Two-electron density-matrix bounds for the pyrrolide ion (C₄H₄N⁻), (12e, 12o)

The model geometry is planar C2v, with these bond lengths in Å: C1–C2 1.40; C1–C4, C2–C3 1.38; C3–N, C4–N 1.35; C1–H1, C2–H2 1.09; C3–H3, C4–H4 1.09. Angles: C4–C1–C2 105°, H1–C1–C2 127°, H4–C4–C1 128°. H is the Coulomb Hamiltonian of 12 electrons in the 12 natural orbitals of a ¹A₁ CASSCF/def2-SVP solution, with 12 inner orbitals (7 a₁, 1 b₁, 4 b₂) kept full. This finite model is defined by its integrals in double precision, and its lower bounds say nothing about the continuum.

Orbitals (C2v labels; main atomic weights):
1 (a₁): σ(C1–H1, C2–H2); H1/H2 1s 42%, C1/C2 2p 41%
2 (b₂): σ(C1–H1, C2–H2); H1/H2 1s 48%, C1/C2 2p 37%
3 (a₁): σ(C3–H3, C4–H4); H3/H4 1s 45%, C3/C4 2p 33%
4 (b₂): σ(C3–H3, C4–H4); H3/H4 1s 48%, C3/C4 2p 39%
5 (a₂): π(C2–C3, C1–C4); C3/C4 2p 68%, C1/C2 2p 30%
6 (b₁): π(C–N); N 2p 62%, C3/C4 2p 29%
7 (b₁): π*(C–N); C3/C4 2p 53%, N 2p 38%
8 (a₂): π*(C–C); C1/C2 2p 62%, C3/C4 2p 31%
9 (a₁): σ*(C3–H3, C4–H4); H3/H4 1s 50%, C3/C4 2p 21%
10 (b₂): σ*(C3–H3, C4–H4); H3/H4 1s 49%, C3/C4 2p 30%
11 (a₁): σ*(C1–H1, C2–H2); H1/H2 1s 51%, C1/C2 2p 27%
12 (b₂): σ*(C1–H1, C2–H2); H1/H2 1s 50%, C1/C2 2p 29%

The determinant Φ with occupations |222222000000⟩ lies at −208.0511 hartree. E is H's lowest singlet eigenvalue, in millihartree (mEh) from there, and −E will be called the correlation energy. How closely does each positivity condition bound E, and what does it forbid?

Energy bounds are rounded outwards (lower ones down, upper ones up). The gaps and percentages that follow come from the printed numbers, and are rounded down where marked ≥.

⟨H⟩ is linear in the one- and two-electron density matrices (the moments), so its minimum under conditions that every state obeys is a lower bound, here certified in interval arithmetic. The minimizing moments are called the optimum. With annihilators a, occupations n = a†a and their total N, ⟨B†B⟩ ≥ 0 for any linear combination B of monomials aa (D), a†a† (Q) or a†a (G). For aaa (T1) or a†aa (T2), the three-electron terms cancel in ⟨B†B + BB†⟩ ≥ 0. The moments are spin-invariant, and obey the sum rules ⟨X(N − 12)⟩ = ⟨XS_z⟩ = 0 for X = 1 or a†a. So the 12 electrons form 21 singlet and 45 triplet pairs, as do the 12 holes. The 1,446 distinct moments fill blocks of these sizes.
operators | A₁ | A₂ | B₁ | B₂
D, Q, spin 0 | 26 | 16 | 16 | 20
D, Q, spin 1 | 14 | 16 | 16 | 20
G, spin 0 | 40 | 32 | 32 | 40
G, spin 1 | 40 | 32 | 32 | 40
T1, spin 1/2 | 148 | 138 | 138 | 148
T1, spin 3/2 | 52 | 58 | 58 | 52
T2, spin 1/2 | 448 | 416 | 416 | 448
T2, spin 3/2 | 200 | 196 | 196 | 200

H couples Φ by V = 113 mEh to a function with occupations |222220200000⟩ that lies Δ = 807 above it, so those two alone reach about Δ/2 − √(V² + Δ²/4) = −16. Full CI (57,008 ¹A₁ functions) gives a state Ψ with the leading weights |222222000000⟩ 0.919, |222220200000⟩ 0.017, |222211110000⟩ 0.010, |222202020000⟩ 0.0088, |221122001100⟩ 0.0071, |112222000011⟩ 0.0070 and occupations 1.983, 1.982, 1.980, 1.980, 1.958, 1.950, 0.057, 0.035, 0.020, 0.020, 0.018, 0.017. Ψ proves E ≤ −108.179 and is numerically exact, so a lower bound's gap to that is its own slack. Among cheaper upper bounds, CISD (193 functions) gives −101.5, CISDT (1,523 functions) gives −101.8 and CISDTQ (7,174 functions) gives −107.991.

In the ladder, Pauli caps each spin orbital at one electron. An eigenvalue is the least value of a condition's mean square over B with coefficients of norm 1, and the last column has those below −10⁻⁵ of the next two conditions, at each optimum.
conditions | E ≥ | gap | gap over −E | seconds | eigenvalues
D | −8647 | 8538.821 | 7893% | 0.8 | Q −5.0, G −30
D+Pauli | −6095 | 5986.821 | 5534% | 0.8 | Q −1.0, G −9.2
DQ | −2392 | 2283.821 | 2111% | 0.9 | G −5.0, T1 −0.50
DG | −127.07 | 18.891 | 17% | 1.2 | Q −0.034, T1 −0.037
DQG | −121.15 | 12.971 | 12% | 1.4 | T1 −0.0079, T2 −0.020
DQG+T1 | −110.91 | 2.731 | 2.5% | 4.1 | T2 −0.0043
DQG+T2 | −108.417 | 0.238 | 0.22% | 36 | –
DQG+T1+T2 | −108.417 | 0.238 | 0.22% | 41 | –

D alone lets orbital 4 [σ(C3–H3, C4–H4)] hold 5.81 electrons, and Pauli closes 30% of the D gap.

The D+Pauli optimum violates Q, for example on orbitals 3, 4 [σ(C3–H3, C4–H4)]. For B = a†₃↑a†₄↓, B†B = (1−n₃↑)(1−n₄↓) = 1 − n₃↑ − n₄↓ + n₃↑n₄↓ has the mean 0.004 in Ψ, but −0.965 in that optimum. In all, Q closes 62% of the D+Pauli gap. Imposing this inequality alone gives E ≥ −6062, or 0.9% of the gain from Q. All of Q on these 2 orbitals gives E ≥ −5419, or 18% of that gain.

The DQ optimum violates G, for example on orbitals 9, 10 [σ*(C3–H3, C4–H4)] and 11, 12 [σ*(C1–H1, C2–H2)]. Take B₁ = a†₉↑a₁₁↑ and B₂ = a†₁₀↑a₁₂↑.
rounded mean of | Ψ | DQ
B₁†B₁ = (1−n₉↑)n₁₁↑ = n₁₁↑ − n₉↑n₁₁↑ | 0.009 | 0.195
B₂†B₂ = (1−n₁₀↑)n₁₂↑ = n₁₂↑ − n₁₀↑n₁₂↑ | 0.009 | 0.154
B₁†B₂ = a†₁₁↑a₉↑a†₁₀↑a₁₂↑ = −a†₁₀↑a†₁₁↑a₁₂↑a₉↑ | 0.000 | −1.199
In the last column the cross term's size exceeds the Cauchy–Schwarz limit √(0.195×0.154) = 0.173. For B = B₁ + B₂, ⟨B†B⟩ = 0.195 + 0.154 − 2×1.199 = −2.049, against 0.018 in Ψ. In all, G closes 99.4% of the DQ gap. Imposing this 2×2 block alone gains next to nothing. All of G on these 4 orbitals gains next to nothing.

The DG optimum violates Q, for example on orbitals 5 [π(C2–C3, C1–C4)], 6 [π(C–N)] and 7 [π*(C–N)]. Take B₁ = a†₇↑a†₇↓, B₂ = a†₆↑a†₆↓ and B₃ = a†₅↑a†₅↓.
rounded mean of | Ψ | DG
B₁†B₁ = (1−n₇↑)(1−n₇↓) = 1 − n₇↑ − n₇↓ + n₇↑n₇↓ | 0.965 | 0.963
B₂†B₂ = (1−n₆↑)(1−n₆↓) = 1 − n₆↑ − n₆↓ + n₆↑n₆↓ | 0.019 | 0.020
B₃†B₃ = (1−n₅↑)(1−n₅↓) = 1 − n₅↑ − n₅↓ + n₅↑n₅↓ | 0.013 | 0.014
B₁†B₂ = a₇↓a₇↑a†₆↑a†₆↓ = a†₆↑a†₆↓a₇↓a₇↑ | −0.132 | −0.153
B₁†B₃ = a₇↓a₇↑a†₅↑a†₅↓ = a†₅↑a†₅↓a₇↓a₇↑ | −0.059 | −0.086
B₂†B₃ = a₆↓a₆↑a†₅↑a†₅↓ = a†₅↑a†₅↓a₆↓a₆↑ | 0.010 | −0.003
For B = B₁ + 4B₂ + 3B₃, the last column gives ⟨B†B⟩ = 0.963 + 16×0.020 + 9×0.014 − 8×0.153 − 6×0.086 − 24×0.003 = −0.403, against 0.216 in Ψ. In all, Q closes 31% of the DG gap. Imposing this 3×3 block alone gives E ≥ −126.27, or 14% of the gain from Q. All of Q on these 3 orbitals gives E ≥ −125.83, or 21% of that gain.

The DQG optimum violates T1, for example on orbitals 6 [π(C–N)], 7 [π*(C–N)] and 11 [σ*(C1–H1, C2–H2)]. Take B₁ = a₁₁↑a₇↓a₇↑ and B₂ = a₁₁↑a₆↓a₆↑ (braces are anticommutators).
rounded mean of | Ψ | DQG
{B₁†, B₁} = n₇↑n₇↓n₁₁↑ + (1−n₇↑)(1−n₇↓)(1−n₁₁↑) = 1 − n₇↑ − n₇↓ − n₁₁↑ + n₇↑n₇↓ + n₇↑n₁₁↑ + n₇↓n₁₁↑ | 0.956 | 0.971
{B₂†, B₂} = n₆↑n₆↓n₁₁↑ + (1−n₆↑)(1−n₆↓)(1−n₁₁↑) | 0.027 | 0.018
{B₁†, B₂} = [n₁₁↑ + (1−n₁₁↑)]a†₇↑a†₇↓a₆↓a₆↑ = a†₇↑a†₇↓a₆↓a₆↑ | −0.132 | −0.147
In the last column the cross term's size exceeds the Cauchy–Schwarz limit √(0.971×0.018) = 0.132. For B = B₁ + 6B₂, ⟨B†B + BB†⟩ = 0.971 + 36×0.018 − 12×0.147 = −0.145, against 0.344 in Ψ. In all, T1 closes 79% of the DQG gap. Imposing this 2×2 block alone gains next to nothing. All of T1 on these 3 orbitals gains next to nothing.

The DQG optimum violates T2, for example on orbitals 6 [π(C–N)], 7 [π*(C–N)] and 8 [π*(C–C)]. Take B₁ = a†₇↑a₈↑a₆↑ and B₂ = a†₈↓a₇↓a₆↑.
rounded mean of | Ψ | DQG
{B₁†, B₁} = n₆↑(1−n₇↑)n₈↑ + (1−n₆↑)n₇↑(1−n₈↑) = n₇↑ − n₆↑n₇↑ + n₆↑n₈↑ − n₇↑n₈↑ | 0.0288 | 0.0298
{B₂†, B₂} = n₆↑n₇↓(1−n₈↓) + (1−n₆↑)(1−n₇↓)n₈↓ | 0.0057 | 0.0001
{B₁†, B₂} = [n₆↑ + (1−n₆↑)]a†₈↑a†₈↓a₇↓a₇↑ = a†₈↑a†₈↓a₇↓a₇↑ | 0.0085 | 0.0085
In the last column the cross term's size exceeds the Cauchy–Schwarz limit √(0.0298×0.0001) = 0.0017. For B = B₁ − 3B₂, ⟨B†B + BB†⟩ = 0.0298 + 9×0.0001 − 6×0.0085 = −0.0203, against 0.0291 in Ψ. In all, T2 closes 98% of the DQG gap. Imposing this 2×2 block alone gives E ≥ −121.10, or 0.4% of the gain from T2. All of T2 on these 3 orbitals gives E ≥ −120.78, or 2.9% of that gain.

T2 closes 91% of the DQG+T1 gap. Its eigenvalue −0.0043 at that optimum belongs to B = 0.28 n₁₁↑a₁↑ − 0.26 a†₁↓a₂↓a₂↑ + 0.26 n₁₁↓a₁↑ + 0.25 a†₁₂↑a₁₁↑a₂↑ + 0.24 n₁₂↓a₁↑ + …

The optima's moments, here and above, are uncertified. In this selection, n with no arrow counts both spins, and S is an orbital's spin.
rounded mean of | Ψ | DQG+T1+T2 | DQG+T1 | DQG | DQ
n₁ | 1.983 | 1.983 | 1.982 | 1.981 | 1.000
n₂ | 1.982 | 1.982 | 1.981 | 1.980 | 1.000
n₃, n₄ | 1.980 | 1.980 | 1.979 | 1.977 | 1.000
n₅ | 1.958 | 1.958 | 1.956 | 1.947 | 1.000
n₆ | 1.950 | 1.950 | 1.950 | 1.943 | 1.000
n₇ | 0.057 | 0.058 | 0.059 | 0.061 | 1.000
n₈ | 0.035 | 0.035 | 0.037 | 0.049 | 1.000
n₉, n₁₀ | 0.020 | 0.020 | 0.021 | 0.023 | 1.000
n₁₁ | 0.018 | 0.018 | 0.019 | 0.020 | 1.000
n₁₂ | 0.017 | 0.017 | 0.018 | 0.020 | 1.000
a†₇↑a†₇↓a₆↓a₆↑ | −0.132 | −0.132 | −0.135 | −0.147 | 0.000
a†₈↑a†₈↓a₅↓a₅↑ | −0.096 | −0.096 | −0.099 | −0.120 | 0.000
a†₇↑a†₇↓a₅↓a₅↑ | −0.059 | −0.059 | −0.057 | −0.059 | 0.000
S₅·S₇ | −0.009 | −0.009 | −0.008 | −0.008 | −0.259
S₆·S₈ | −0.008 | −0.008 | −0.008 | −0.009 | −0.280

So −108.417 ≤ E ≤ −108.179. CISD provably holds at least 101.5/121.15 ≥ 83.7% of the correlation energy by DQG, and 101.5/108.417 ≥ 93.6% by DQG+T1+T2.